Weighted clusters for the spin-1 XXZ model with single-ion anisotropy on the kagome lattice with bonds across the hexagons, J = (1, −0.4), Δ = 2, D = 1

Spins 1 sit on the infinite kagome lattice with bonds across the hexagons. Its 2D cell has three sites (A1 to A3), and A2(0,1) is A2 shifted by (0,1) cells. Each cell's nine bonds form two symmetry classes:
class 1, J₁ = 1: A1–A2, A1–A2(0,1), A1–A3, A1–A3(−1,1), A2–A3, A2–A3(−1,0) (making a connected net)
class 2, J₂ = −0.4: A1–A1(1,0), A2–A2(1,−1), A3–A3(0,1) (diameters of the hexagons, making chains)
H = Σ J (SˣᵢSˣⱼ + SʸᵢSʸⱼ + Δ SᶻᵢSᶻⱼ) + D Σ (Sᶻᵢ)² counts each bond once, with Δ = 2, D = 1 and ħ = 1. Bound the ground-state energy per site, e.

Bounds are rounded outwards (lower ones down, upper ones up), and the levels in the term-by-term sum down. Unless stated otherwise, gaps and percentages come from the printed numbers.

Let t₁, t₂ be the means of ⟨SˣSˣ + SʸSʸ⟩ over each class, z₁, z₂ those of ⟨SᶻSᶻ⟩ over each class and q that of ⟨(Sᶻ)²⟩ over the sites. Then e = 2t₁ − 0.4 t₂ + 4z₁ − 0.8 z₂ + q. One bond splits by its total Sᶻ, with levels −1 ± √3, −2, −1, 1, 2 in class 1; 0.4 ± √0.48, 0.8, 0.4, −0.4, −0.8 in class 2. (Sᶻ)² is 0 or 1. Term by term, e ≥ −2 × 2.7321 − 0.8 = −6.2642.

Any state bounds e from above. These repeat a unit along the given cell vectors, perhaps with commuting or disjoint gates on top, so that interval arithmetic can evaluate them on the infinite lattice.
optimized unit | repeated by | e ≤
three unentangled spins | (1,0) (0,1) | −1.4158
one 10-site and one 8-site cluster | (3,−3) (1,1) | −1.5668
two 9-site clusters joined by five 3-site gates | (2,−2) (1,2) | −1.6399

For Anderson's cluster bound, spread one cell's total couplings, 6 for t₁, −1.2 for t₂, 12 for z₁, −2.4 for z₂ and 3 for q, over the matching terms in a cluster, to make an operator W. Averaged over its symmetry copies, ⟨W⟩ = 3e in the ground state, so e ≥ λ/3 for its lowest eigenvalue λ. The weights can be tuned, and other terms added with weights that cancel over equivalent places, since neither changes that average. These are five of 24 clusters tried with tuned weights, each the best trade-off of bound and simplicity in its size range, except III, picked as a weaker contrast:
I, a square: A1, A2, A3(−1,0), A1(−1,0)
II, a class-1 triangle with two of its twelve neighbours: A1, A2, A3, A2(1,0), A2(0,1)
III, a square with two of its twelve neighbours: A1, A3, A3(0,1), A1(1,0), A2(1,0), A2(0,1)
IV, a class-1 triangle with four of its twelve neighbours: A1, A2, A3, A2(1,0), A2(0,1), A1(1,−1), A3(−1,1)
V, a class-1 triangle with six of its twelve neighbours: A1, A2, A3, A2(1,0), A2(0,1), A1(1,0), A3(0,1), A1(1,−1), A3(−1,1)

The table has certified lower bounds on e, with the number of free weights in brackets. The gap is from a row's best bound to the best trial state's energy, relative to 2.3066, that state's depth below the infinite-temperature energy 2/3.
cluster | sites | bonds by class | equal weights | tuned weights | added pair terms | added three-site terms | gap | seconds
I | 4 | 3+1 | −3.0687 | −3.0581 (3) | −3.0548 (4) | −3.0536 (6) | 61% | 0.3
II | 5 | 5+1 | −2.6875 | −2.1649 (6) | −2.0913 (8) | −2.0748 (14) | 19% | 0.6
III | 6 | 6+3 | −2.8681 | none free | none free | none free | 53% | 0.3
IV | 7 | 9+1 | −2.1101 | −1.9047 (11) | −1.8858 (21) | −1.8755 (69) | 10% | 5
V | 9 | 12+3 | −2.0413 | −1.8502 (18) | −1.8178 (46) | not run | 7.7% | 29
On V, tuned weights close 48% of the gap from −2.0413 and added pair terms 8.1%. The 5 sites of II beat the 6 of III by 0.7933.

Number the sites of IV from 1 to 7. Each row's terms share its weight evenly.
for | terms | equal weight | mean in a ground state of that W | tuned weight
t₁ | 1–2, 2–3 | 4/3 | −0.611 | 1.076
t₁ | 1–3 | 2/3 | −0.107 | 0.811
t₁ | 1–5, 3–4 | 4/3 | −0.139 | 1.868
t₁ | 1–7, 3–6 | 4/3 | −0.849 | 1.215
t₁ | 4–6, 5–7 | 4/3 | −0.309 | 1.03
t₂ | 4–5 | −1.2 | 0.065 | −1.2
z₁ | 1–2, 2–3 | 8/3 | −0.441 | 4.132
z₁ | 1–3 | 4/3 | 0.036 | 2.489
z₁ | 1–5, 3–4 | 8/3 | −0.381 | 2.308
z₁ | 1–7, 3–6 | 8/3 | −0.152 | 1.709
z₁ | 4–6, 5–7 | 8/3 | −0.400 | 1.362
z₂ | 4–5 | −2.4 | 0.885 | −2.4
q | 1, 3 | 6/7 | 0.665 | 1.083
q | 2 | 3/7 | 0.764 | 0.56
q | 4, 5 | 6/7 | 0.942 | 1.755
q | 6, 7 | 6/7 | 0.464 | −0.398
Equal weights let z₁ be −0.441 on 1–2 but 0.036 on the equivalent 1–3. Tuning gives these two terms the weights 2.1 and 2.5, and both means become −0.293 in a mixture of the tuned W's lowest states. For total Sᶻ = 0, 1, 2, 3, 4, W's lowest levels are −5.7137, −5.7139, −5.5999, −5.2219, −4.2869, and no other sector goes below the least of them. With these rounded weights, interval Cholesky factorization proves W ≥ −5.7140, so e ≥ −1.9047.

That optimum still tells apart operators that the lattice makes equivalent. Added terms equalize the sets (a), (b) and (c) in turn, each the best of up to four tried, using six of the ten further free weights.
set | added terms | mean just before its turn | weight
(a) | (Sᶻ₁)²(Sᶻ₂)², (Sᶻ₂)²(Sᶻ₃)² | 0.438 | 0.089
(a) | (Sᶻ₁)²(Sᶻ₃)² | 0.449 | 0.553
(a) | (Sᶻ₁)²(Sᶻ₅)², (Sᶻ₃)²(Sᶻ₄)² | 0.449 | 1.523
(a) | (Sᶻ₁)²(Sᶻ₇)², (Sᶻ₃)²(Sᶻ₆)² | 0.441 | 0.141
(a) | (Sᶻ₅)²(Sᶻ₇)², (Sᶻ₄)²(Sᶻ₆)² | 0.419 | −2.306
(b) | Sᶻ₁Sᶻ₆, Sᶻ₃Sᶻ₇ | 0.419 | −0.327
(b) | Sᶻ₂Sᶻ₄, Sᶻ₂Sᶻ₅ | 0.464 | 0.327
(c) | SˣSˣ + SʸSʸ on 1–4, 3–5 | −0.161 | 0.121
(c) | SˣSˣ + SʸSʸ on 2–6, 2–7 | −0.258 | −0.121
The 16 earlier weights are now 1.196, 1.012, 1.734, 1.199, 0.859, −1.2, 3.355, 1.943, 2.908, 2.168, 1.626, −2.4, −1.515, 0.207, 2.534, 1.774. With this rounding, W ≥ −5.6581, so e ≥ −1.8861, a gain of 0.0186. With unrounded weights, the three steps bring 75%, 13% and 11% of the gain (99% in all, owing to rounding). The table's −1.8858 comes from a separate certificate, with all 21 free weights tuned to seven decimals.

The best lower bound is the table's entry for V with added pair terms, whose certificate isn't printed. So −1.8178 ≤ e ≤ −1.6399, which is 0.2241 to 0.4020 below the unentangled state's −1.4158. Diagonalizing 9 sites with periods (1,1) (1,−2) gives an uncertified −1.8098.
uncertified mean | optimum of cluster V | best trial state | difference × coefficient in e
t₁ | −0.4135 | −0.3331 | 0.1608
t₂ | 0.4173 | 0.3160 | 0.0405
z₁ | −0.2868 | −0.2905 | −0.0148
z₂ | 0.4686 | 0.5063 | −0.0302
q | 0.6983 | 0.7196 | 0.0213
The last column adds up to 0.1776, which differs from cluster V's gap of 0.1779 owing to rounding.

Retuning cluster IV, without added terms, at other values of D gives these bounds, beside some of its uncertified means:
D | e ≥ | q
0.25 | −2.4451 | 0.74
0.5 | −2.2614 | 0.73
0.75 | −2.0812 | 0.71
1.25 | −1.7317 | 0.68
1.5 | −1.5621 | 0.67
2 | −1.2317 | 0.64
Used as a trial state at another D, the original ground state has energy e + (q)(D − 1), which can't be below that row's bound. Since e ≤ −1.6399, D = 2 gives q ≥ (−1.2317 + 1.6399)/1 ≥ 0.408.